Is the CCSD density matrix that of any state? The H₅⁻ star at 3 Å, (6e, 5o)

The 5 protons are one at the centre (last) and 4 equally spaced on a circle of radius 3 Å about it. H is the Coulomb Hamiltonian of 6 electrons in all 5 orbitals of STO-6G, taken as natural orbitals of the lowest ¹Ag. This finite model is defined by its integrals in double precision, and its lower bounds say nothing about the continuum.

Orbitals (D2h labels; main atomic weights):
1 (ag): σ; H5 1s 65%, H1/H2/H3/H4 1s 35%
2 (b₁u): nonbonding; H2/H4 1s 100%
3 (b₂u): nonbonding; H1/H3 1s 100%
4 (ag): nonbonding; H1/H2/H3/H4 1s 100%
5 (ag): σ*; H1/H2/H3/H4 1s 65%, H5 1s 35%

The determinant Φ with occupations |22200⟩ lies at −1.5658 hartree. E is H's lowest singlet eigenvalue, in millihartree (mEh) from there, and −E will be called the correlation energy. Which positivity conditions do the CCSD moments break, and does that take the CCSD energy below E?

Energy bounds are rounded outwards (lower ones down, upper ones up), and the Hartree–Fock, MP2, CCSD and CCSD(T) energies towards E. The bounds' gaps, and the percentages that follow, come from the printed numbers.

⟨H⟩ is linear in the one- and two-electron density matrices (the moments), so its minimum under conditions that every state obeys is a lower bound, here certified in interval arithmetic. The minimizing moments are called the optimum. With annihilators a, occupations n = a†a and their total N, ⟨B†B⟩ ≥ 0 for any linear combination B of monomials aa (D), a†a† (Q) or a†a (G). For aaa (T1) or a†aa (T2), the three-electron terms cancel in ⟨B†B + BB†⟩ ≥ 0. The moments are spin-invariant, and obey the sum rules ⟨X(N − 6)⟩ = ⟨XS_z⟩ = 0 for X = 1 or a†a.

Full CI (19 ¹Ag functions) gives a state Ψ with the leading weights |22200⟩ 0.349, |22011⟩ 0.120, |20211⟩ 0.120, |20022⟩ 0.106, |22020⟩ 0.086, |20220⟩ 0.086. Another singlet lies only about 1.7 mEh higher, so an optimum may resemble a mixture of states more than Ψ. Ψ proves E ≤ −513.302 and is numerically exact, so a lower bound's gap to that is its own slack. MP2, CCSD (iterated from the CISD amplitudes) and CCSD(T) are floating-point values for the same H, on the restricted Hartree–Fock solution that Φ relaxes to. Its HOMO–LUMO gap is 0.10 hartree. In mEh from Φ, it lies at −16.132, MP2 at −698.311, CCSD at −513.693 and CCSD(T) at −554.471.

The CCSD moments are symmetrized matrix elements between its left (Λ) and right states. They obey the sum rules and give its energy, but since the two states differ, squares need not be positive. Like the optima, they are uncertified. In this selection, n with no arrow counts both spins, and S is an orbital's spin.
rounded mean of | Ψ | CCSD | DQG+T1+T2 | DQG
n₁ | 1.857 | 1.995 | 1.747 | 1.677
n₂, n₃ | 1.289 | 1.179 | 1.271 | 1.380
n₄ | 0.852 | 0.914 | 0.963 | 0.900
n₅ | 0.712 | 0.733 | 0.748 | 0.663
a†₄↑a†₄↓a₂↓a₂↑ | −0.250 | −0.253 | −0.197 | −0.208
a†₅↑a†₅↓a₂↓a₂↑ | −0.192 | −0.246 | −0.145 | −0.114
a†₅↑a†₅↓a₁↓a₁↑ | −0.183 | −0.080 | −0.190 | −0.268
S₄·S₅ | −0.180 | −0.320 | −0.140 | −0.067
S₁·S₄ | −0.007 | 0.015 | −0.050 | 0.004

An eigenvalue is the least value of a condition's mean square over B with coefficients of norm 1. For the CCSD moments:
condition | eigenvalue | its operator B
D | −0.050 | 0.90 a₅↓a₅↑ + 0.27 a₂↓a₂↑ + 0.27 a₃↓a₃↑ − 0.19 a₄↓a₄↑ + …
Q | −0.029 | 0.57 a†₁↑a†₁↓ + 0.46 a†₁↑a†₅↓ − 0.46 a†₁↓a†₅↑ − 0.26 a†₂↑a†₂↓ − 0.26 a†₃↑a†₃↓ + …
G | −0.038 | 0.70 a†₁↑a₄↑ + 0.70 a†₁↓a₄↓ + …
T1 | −0.13 | 0.88 a₅↓a₅↑a₄↑ + 0.22 a₄↑a₂↓a₂↑ + 0.22 a₄↑a₃↓a₃↑ − 0.21 a₅↑a₂↓a₂↑ + 0.21 a₅↑a₃↓a₃↑ + …
T2 | −0.22 | 0.39 n₅↑a₂↑ + 0.39 n₅↓a₂↑ − 0.38 n₂↓a₂↑ − 0.33 a†₂↓a₅↓a₅↑ + 0.29 n₄↑a₂↑ + …

CCSD violates D, for example on orbitals 4 [nonbonding] and 5 [σ*]. For B = a₅↑a₄↑, B†B = n₄↑n₅↑ has the mean 0.133 in Ψ, but −0.022 in CCSD.

CCSD violates Q, for example on orbitals 1 [σ] and 5 [σ*]. Take B₁ = a†₁↑a†₁↓ and B₂ = a†₁↑a†₅↓.
rounded mean of | Ψ | CCSD
B₁†B₁ = (1−n₁↑)(1−n₁↓) = 1 − n₁↑ − n₁↓ + n₁↑n₁↓ | 0.064 | 0.006
B₂†B₂ = (1−n₁↑)(1−n₅↓) = 1 − n₁↑ − n₅↓ + n₁↑n₅↓ | 0.003 | 0.006
B₁†B₂ = −(1 − n₁↑)a†₅↓a₁↓ | −0.013 | −0.022
In the last column the cross term's size exceeds the Cauchy–Schwarz limit √(0.006×0.006) = 0.006. For B = B₁ + B₂, ⟨B†B⟩ = 0.006 + 0.006 − 2×0.022 = −0.032, against 0.041 in Ψ.

CCSD violates G, for example on orbitals 1 [σ] and 4 [nonbonding]. For B = a†₁↑a₄↑, B†B = (1−n₁↑)n₄↑ = n₄↑ − n₁↑n₄↑ has the mean 0.027 in Ψ, but −0.022 in CCSD.

CCSD violates T1, for example on orbitals 2, 3, 4 [nonbonding]. Take B₁ = a₄↓a₄↑a₂↑ and B₂ = a₃↓a₃↑a₂↑ (braces are anticommutators).
rounded mean of | Ψ | CCSD
{B₁†, B₁} = n₂↑n₄↑n₄↓ + (1−n₂↑)(1−n₄↑)(1−n₄↓) = 1 − n₂↑ − n₄↑ − n₄↓ + n₂↑n₄↑ + n₂↑n₄↓ + n₄↑n₄↓ | 0.125 | 0.207
{B₂†, B₂} = n₂↑n₃↑n₃↓ + (1−n₂↑)(1−n₃↑)(1−n₃↓) | 0.502 | 0.179
{B₁†, B₂} = [n₂↑ + (1−n₂↑)]a†₄↑a†₄↓a₃↓a₃↑ = a†₄↑a†₄↓a₃↓a₃↑ | −0.250 | −0.253
In the last column the cross term's size exceeds the Cauchy–Schwarz limit √(0.207×0.179) = 0.192. For B = B₁ + B₂, ⟨B†B + BB†⟩ = 0.207 + 0.179 − 2×0.253 = −0.120, against 0.127 in Ψ.

CCSD violates T2, for example on orbitals 2, 4 [nonbonding] and 5 [σ*]. Take B₁ = a†₄↓a₄↑a₂↑ and B₂ = a†₂↓a₅↑a₄↑.
rounded mean of | Ψ | CCSD
{B₁†, B₁} = n₂↑n₄↑(1−n₄↓) + (1−n₂↑)(1−n₄↑)n₄↓ = n₄↓ + n₂↑n₄↑ − n₂↑n₄↓ − n₄↑n₄↓ | 0.125 | 0.203
{B₂†, B₂} = (1−n₂↓)n₄↑n₅↑ + n₂↓(1−n₄↑)(1−n₅↑) | 0.470 | 0.143
{B₁†, B₂} = −[n₄↑ + (1−n₄↑)]a†₂↑a†₂↓a₅↑a₄↓ = −a†₂↑a†₂↓a₅↑a₄↓ | −0.223 | −0.245
In the last column the cross term's size exceeds the Cauchy–Schwarz limit √(0.203×0.143) = 0.170. For B = B₁ + B₂, ⟨B†B + BB†⟩ = 0.203 + 0.143 − 2×0.245 = −0.144, against 0.149 in Ψ.

The lower bounds L are:
conditions | L | gap over −E | seconds
DQ | −636.945 | 24% | 0.05
DQG | −523.116 | 1.9% | 0.05
DQG+T1 | −518.428 | 1.0% | 0.1
DQG+T1+T2 | −513.790 | 0.095% | 0.3
Each comes with an identity ⟨H⟩ − L = a sum of squares, which holds for any moments that obey the sum rules. Split by condition, the certificates found give, in mEh:
certificate | moments | D | Q | G | T1 | T2 | rounding | ⟨H⟩ − L
DQ | Ψ | 28.586 | 95.055 | – | – | – | 0.002 | 123.643
DQ | CCSD | 21.400 | 101.851 | – | – | – | 0.001 | 123.252
DQG | Ψ | 4.338 | 0.513 | 4.961 | – | – | 0.002 | 9.814
DQG | CCSD | 7.568 | −0.144 | 1.999 | – | – | 0.000 | 9.423
DQG+T1 | Ψ | 0.000 | 0.144 | 3.008 | 1.972 | – | 0.002 | 5.126
DQG+T1 | CCSD | 0.000 | −0.641 | −0.346 | 5.721 | – | 0.001 | 4.735
DQG+T1+T2 | Ψ | 0.000 | 0.015 | 0.000 | 0.016 | 0.455 | 0.002 | 0.488
DQG+T1+T2 | CCSD | 0.000 | 0.232 | 0.000 | 0.276 | −0.412 | 0.001 | 0.097

CCSD lies within the last pair of printed bounds, which do not say on which side of E it is. DQG already shows that CCSD(T) is below E, and DQG+T1+T2 puts it at least 40.681 mEh below (about 7.9% of −E). DQ already shows that MP2 is below E, and DQG+T1+T2 puts it at least 184.521 mEh below (about 36% of −E).